Second-order bounds on the quadrupole moment Θ_zz of ScF

ScF has a bond of 1.79 Å, with z pointing from Sc to F. Ĥ is the Coulomb Hamiltonian of 8 electrons (22 more are frozen) in 9 orbitals: 8σ² 3π⁴ 9σ² of Hartree–Fock (RHF) in def2-TZVP, and the 5 virtual combinations closest to the MINAO space. Its rounded integrals define a finite-basis problem, not the continuum one. Energies are in Eh, with totals counted from E(RHF) = −859.279 Eh. The Fock levels are 8σ −0.640 (92% on F), 3π −0.621 (95% on F), 9σ −0.241 (99% on Sc), 1δ 0.080 (100% on Sc), 4π 0.121 (95% on Sc) and 10σ 0.179 (89% on Sc). Percentages are uncertified weights of orbitals on atoms and, below, of vectors in excitations i → a of the RHF determinant (only the largest are listed).

ψ is the lowest of 1380 ¹A₁ states (in C₂v), and A is the quadrupole moment Θ_zz, ½Σq(3z² − r²) over all charges q, about the centre of nuclear charge (in ea₀²). Operators are projected on these states. Enclose ⟨A⟩ in ψ with a width quadratic in the error of the trial states φ: configuration interaction with at most a given number of unpaired electrons, the seniority. A sharp floor under the second level may be used. Bounds are rounded outwards. Widths are taken from the printed bounds; other table entries, intermediate steps and diagnostics use unrounded values.

As exceptions, shares of the width and ratios quoted in the text come from the printed numbers. The bound s on the sine of φ's angle to ψ is rounded up.

The one-electron matrix of A has the rounded eigenvalues −7.5, −5.5, −5.23 (×2), −1.65 (×2), 0.4 (×2), 0.7, and the nuclei and frozen electrons add 31.71. Filling the unrounded ones from either end with 4 pairs gives A₋ = −15.2 ≤ A ≤ A₊ = 31.4. The second ¹A₁ level (95% 9σ → 1δ), rounded down, is β = 0.017. A verified Cholesky factorization of Ĥ − β plus a rank-one term proves that only ψ lies below it (this step needs the whole matrix, and is not timed below). Let E and a be the means in φ, r = (Ĥ − E)φ, σ = ‖r‖ and f = (A − a)φ. By Temple and Eckart, the sine of φ's angle to ψ is at most s = σ/√(σ² + (β − E)²).

For x ⊥ φ, subtracting [Ĥ, |x⟩⟨φ| − |φ⟩⟨x|] from A leaves ⟨A⟩ unchanged since ψ is an eigenstate (the hypervirial theorem). In φ, the mean becomes a′ = a − 2⟨r, x⟩ and the spread ρ = ‖f − Kx‖, where K is Ĥ − E projected off φ. Splitting ψ along and across φ then puts ⟨A⟩ between a′ ∓ 2sρ + s²(A∓ − a′ ∓ 2σ‖x‖), and solving Kx ≈ f removes the term linear in s.

Seniority 6 has E = −0.0190 and σ = 0.0002738, so s = 0.0002738/√(0.0002738² + 0.0360²) ≈ 0.00761. It has a = −1.67236, ‖f‖ = 4.550 and ⟨r, f⟩ = 8.50×10⁻⁷. On f, K has mean 0.33009 and root mean square 0.42255, so the best multiple is x = (0.33009/0.42255²) f = 1.85 f, with ρ = 4.550×√(1 − (0.33009/0.42255)²) ≈ 2.84. With x minimizing ρ among m vectors f, Kf, …:
m | ms | ρ | ‖x‖ | a′ | 2sρ | lower | upper
0 | – | 4.55 | 0 | −1.67236 | 0.0692 | −1.75 | −1.60
1 | 5 | 2.84 | 8.41 | −1.67236 | 0.0432 | −1.717 | −1.627
2 | 8 | 1.97 | 13.3 | −1.67236 | 0.0301 | −1.704 | −1.640
4 | 11 | 0.933 | 19.8 | −1.67235 | 0.0142 | −1.688 | −1.656
8 | 16 | 0.210 | 22.2 | −1.67236 | 0.00319 | −1.6764 | −1.6672
16 | 23 | 0.0322 | 22.4 | −1.67236 | 0.000490 | −1.6737 | −1.6699
32 | 39 | 0.000291 | 22.4 | −1.67236 | 4.43×10⁻⁶ | −1.6732 | −1.6704

At m = 32 the bounds are −1.67236 − 4.43×10⁻⁶ − 5.79×10⁻⁵×(13.53 + 0.012) and −1.67236 + 4.43×10⁻⁶ + 5.79×10⁻⁵×(33.07 + 0.012). The two terms in ρ are then 0.32% of the width, against 92% at m = 0. The last x is 94% 9σ → 10σ, and its largest contribution to a′ − a is −3.5×10⁻⁶ (8σ 3π² 9σ → 1δ 4π² 10σ).

Diagonalization gives −1.6724, from which these errors are counted. Each row uses the first m within 15% of its best width, and the last column divides its width by 0.349, the distance from RHF's −2.021 to the uncertified true −1.672 (A₋ or A₊ marks a bound no better than that):
φ | dimension | σ | s | error of a | of the last a′ | width at m = 0 | m used | lower | upper | relative width
RHF | 1 | 0.143 | 0.994 | −0.35 | 0.071 | 47 | 0 | A₋ | A₊ | 130
seniority 0 | 126 | 0.114 | 0.978 | −0.33 | 0.043 | 47 | 0 | A₋ | A₊ | 130
seniority 2 | 406 | 0.116 | 0.977 | −0.096 | 0.014 | 47 | 0 | A₋ | A₊ | 130
seniority 4 | 1006 | 0.0410 | 0.758 | 0.022 | −0.00068 | 40 | 8 | −12 | 19 | 89
seniority 6 | 1366 | 0.000274 | 0.00761 | 3.5×10⁻⁶ | −4.6×10⁻⁸ | 0.15 | 32 | −1.6732 | −1.6704 | 0.0080

For RHF, seniority 0 and seniority 2 the commutator gains less than 15%. From seniority 0 to seniority 6, s falls 130-fold, the plain width 310-fold and the corrected one 17000-fold. The RHF value, −2.02088, is first excluded by seniority 6, and that proves that correlation in this space raises ⟨A⟩ by 0.3476 to 0.3505 ea₀². ⟨A⟩ is negative, as seniority 6 is the first to prove. Of the uncertified shift, 0.349, changes of occupation (chiefly 3π −0.018, 9σ −0.030, 1δ +0.023, 4π +0.019 and 10σ +0.015) supply 0.065. The other 0.284 is off-diagonal, A_pq times the density matrix, with its largest terms from 3π–4π (4×1.10×0.0418 ≈ 0.18), 8σ–10σ (2×1.19×0.0288 ≈ 0.069) and 9σ–10σ (2×2.94×0.00564 ≈ 0.033).

Changing Sc–F from 1.79 Å, with new orbitals, seniority 6 gives:
Sc–F | RHF | range | s | m | ρ | a′ | lower | upper
1.60 Å | −0.75 | [−14.5, 27.2] | 0.0036 | 32 | 3.1×10⁻⁵ | −0.52440 | −0.52458 | −0.52406
2.00 Å | −3.22 | [−16, 36.7] | 0.013 | 32 | 0.0015 | −2.7258 | −2.7278 | −2.7200
2.10 Å | −3.74 | [−16.4, 39.4] | 0.014 | 32 | 0.0024 | −3.177 | −3.181 | −3.169

So ⟨A⟩ falls at each step from 1.60 Å to 2.10 Å.